The low levels of He₂H⁴⁺ as a bent triatomic

Nuclei 1–3, of charges 2, 2, 1, are fixed in the xy plane with R₁₂ = 2.5, R₂₃ = 3.75 and an angle of 90° at 2, which the x axis bisects. An electron in ℝ³, at distances r₁, r₂, r₃ from them, has H = −½Δ − 2/r₁ − 2/r₂ − 1/r₃ in atomic units. Which levels lie below −1.32845, and in what order?

Bounds are rounded outwards (lower ones down, upper ones up). Gaps come from the printed bounds.

The point group is Cs, and no two sites are equivalent. Its 2 symmetry sectors are named here by a function that belongs to each, about the centroid, (s) being the invariant one. The second level of (s) is called 2(s). One s orbital on each of the 3 sites spans 3×(s), and the 9 p orbitals span 6×(s) and 3×(z).

The table gives the distances Rᵢⱼ and, from their unrounded values, the potential of the other charges Zⱼ and ⟨H⟩ (rounded up) in each nucleus's own 1s orbital.
site | to 1 | to 2 | to 3 | Σ Zⱼ/Rᵢⱼ | 1s energy
1 | 0 | 2.5 | 4.51 | 1.02 | −3.02
2 | 2.5 | 0 | 3.75 | 1.07 | −3.06
3 | 4.51 | 3.75 | 0 | 0.977 | −1.47

By Birman–Schwinger, the levels below −(1.63)²/2 are as many as the eigenvalues above 1.63 of Σ ZᵢPᵢₙ/n, where Zᵢ is site i's charge and Pᵢₙ projects on its shell n of Sturmians (hydrogen orbitals with exponent 1.63) in the inner product of −½Δ + 1.32845. Past shell N, replacing 1/n by 0 can only lower that count, and by 1/(N+1) only raise it. The larger count is finite once 5/(N+1) < 1.63, from N = 3 on. Interval arithmetic gives these numbers of levels in each sector, and of states in all:
N | (s) | (z) | states | time
2 | ≥2 | ≥0 | ≥2 | 8 ms
3 | 2–8 | 0–2 | 2–10 | 20 ms
4 | 3–7 | 1 | 4–8 | 30 ms
6 | 4–5 | 1 | 5–6 | 60 ms
8 | 5 | 1 | 6 | 0.2 s
So exactly 6 states, not counting spin, lie below −1.32845.

Moving the exponent from 1.63 until a count changes encloses each level E.
level | N=4 (0.2 s) | N=8 (0.8 s) | N=12 (12 s) | functions | last gap/(−E)
1(s) | [−3.52, −2.71] | [−3.22, −3.05] | [−3.170, −3.112] | 1092 | 2%
2(s) | [−3.41, −2.42] | [−3.04, −2.82] | [−2.983, −2.905] | 1092 | 3%
3(s) | [−1.79, −1.49] | [−1.660, −1.627] | [−1.650, −1.639] | 1092 | 0.7%
4(s) | [−1.70, −1.14] | [−1.51, −1.39] | [−1.473, −1.439] | 1092 | 2%
5(s) | [−1.58, −1.09] | [−1.420, −1.378] | [−1.409, −1.397] | 1092 | 0.9%
1(z) | [−1.60, −1.35] | [−1.532, −1.516] | [−1.5285, −1.5254] | 858 | 0.2%
Of 5 pairs of levels in different sectors, these columns order 2, 5 and 5. N = 12 proves 1(s) < 2(s) < 3(s) < 1(z) < 4(s) < 5(s).

The first excitation, to 2(s), costs between 0.129 and 0.265.

With all lengths times 0.5, N = 12 gives 1(s) in [−4.486, −4.469], 2(s) in [−3.262, −3.232], 3(s) in [−2.4104, −2.4053], 1(z) in [−2.0794, −2.0783], 4(s) in [−1.7877, −1.7818] and 5(s) in [−1.5165, −1.5084]. So these levels have the same order at both sizes.